Effective mass along ∇x from the ground state's density, in a hexagonal lattice with space group P6mm

In the infinite continuum, H = −∇² + (∇²√ρ)/√ρ has ground state √ρ, where

ρ = 1 + 0.4 C₁ + 0.15 C₂
C₁ = cos z
C₂ = [cos x + cos y + cos(x − y)] sin z

The coordinates are the phases of the reciprocal basis vectors, in which ∇² = ∂x² + ∂x∂y + ∂y² + 0.5∂z². For small k along ∇x the lowest band is φ|k|². Bound φ = m/m*, which is also a mean-field condensate's superfluid fraction at this density.

Bounds are rounded outwards (lower ones down, upper ones up). Percentages come from the printed numbers.

For periodic u, the state √ρ exp(iκ(x + u)) has energy κ²J, where J = ⟨ρ|∇(x + u)|²⟩ is a mean over the cell. The best u is exact to order κ², so φ = min J. Subdividing the cell proves 0.39 ≤ ρ ≤ 1.61, so φ ≥ 0.39. By Cauchy–Schwarz, any conserved current also gives a lower bound. A uniform one gives φ ≥ 1/⟨1/ρ⟩ ≥ 0.89. At fixed x, ρ averages to 1, so no u(x) improves on φ ≤ 1.

Any u has a residual r = ∇·ρ∇(x + u), and correcting it would lower J by exactly ⟨r (−∇·ρ∇)⁻¹ r⟩. Replacing ρ there by its extremes puts the minimum between J − R/0.39 and J − R/1.61, where R = ⟨r (−∇²)⁻¹ r⟩. These 14 waves are needed, with −∇²f = tf:

wave | t | mean square
f₁ = sin x sin z | 1.5 | 1/4
f₂ = sin y sin z + sin(x − y) sin z | 1.5 | 1/2
f₃ = sin x | 1 | 1/2
f₄ = sin y + sin(x − y) | 1 | 1
f₅ = sin(2x − y) + sin(x + y) | 3 | 1
f₆ = sin x sin 2z | 3 | 1/4
f₇ = sin x cos 2z | 3 | 1/4
f₈ = sin y sin 2z + sin(x − y) sin 2z | 3 | 1/2
f₉ = sin y cos 2z + sin(x − y) cos 2z | 3 | 1/2
f₁₀ = sin 2x | 4 | 1/2
f₁₁ = sin 2y + sin(2x − 2y) | 4 | 1
f₁₂ = sin(2x − y) cos 2z + sin(x + y) cos 2z | 5 | 1/2
f₁₃ = sin 2x cos 2z | 6 | 1/4
f₁₄ = sin 2y cos 2z + sin(2x − 2y) cos 2z | 6 | 1/2

∇x·∇C₁ = 0 and ∇x·∇C₂ = −f₁ − 0.5 f₂. So u = 0 has r = −0.15 f₁ − 0.075 f₂ and R = 0.15²×(1/4)/1.5 + 0.075²×(1/2)/1.5 ≈ 0.005625, giving 0.9855 ≤ φ ≤ 0.9966. Next vary u in f₁ and f₂.

−∇·(C₁∇f₁) = f₆
−∇·(C₂∇f₁) = (1/8) f₄ + (3/8) f₅ − (3/8) f₉ + (1/2) f₁₀ − (5/8) f₁₂ − (3/4) f₁₃
−∇·(C₁∇f₂) = f₈
−∇·(C₂∇f₂) = (1/4) f₃ − (1/8) f₄ + (3/8) f₅ − (3/4) f₇ + (3/8) f₉ + (1/2) f₁₁ − (5/8) f₁₂ − (3/4) f₁₄

With coefficients c₁ and c₂, J = 1 + 0.075 c₁ + 0.075 c₂ + 0.375 c₁² + 0.75 c₂². Near its minimum, u = −0.1 f₁ − 0.05 f₂ has J ≈ 0.994375 and
r = 0.001875 f₃ + 0.0009375 f₄ + 0.0084375 f₅ + 0.04 f₆ − 0.005625 f₇ + 0.02 f₈ − 0.0028125 f₉ + 0.0075 f₁₀ + 0.00375 f₁₁ − 0.0140625 f₁₂ − 0.01125 f₁₃ − 0.005625 f₁₄.
Then R ≈ 0.000269 (its largest parts being 50% from f₆, 25% from f₈ and 8.8% from f₅), so 0.99368 ≤ φ ≤ 0.99421. The best u has the symmetry of ∇x·∇ρ, and all such waves up to a cutoff give:

symmetrized waves in u | J ≤ | φ ≥ | φ ≤ | width/(1 − φ) | time
6 with t ≤ 1.5 | 0.99438 | 0.99368 | 0.99421 | 8.9% | 1 ms
15 with t ≤ 4 | 0.994119 | 0.994016 | 0.994094 | 1.3% | 1 ms
40 with t ≤ 7.5 | 0.9940772 | 0.9940709 | 0.9940757 | 0.081% | 1 ms
96 with t ≤ 13.5 | 0.99407449 | 0.99407420 | 0.99407442 | 0.0037% | 2 ms
212 with t ≤ 24.5 | 0.99407436 | 0.99407435 | 0.99407436 | 0.00017% | 5 ms

So 1.00596096 ≤ m*/m ≤ 1.00596098. Second order in ρ − 1 gives 1 − 0.005625, which is provably too high, by about 5.1% of 1 − φ. Along ∇z, φ lies in [0.90949, 0.90950], so that direction is heavier.

Changing the modulation gives:

ρ | second order | certified φ
1 + 0.2 C₁ + 0.075 C₂ | 0.99859 | [0.99857, 0.99858]
1 + 0.15 C₂ | 0.99438 | [0.99430, 0.99431]
1 + 0.4 C₁ | 1 | 1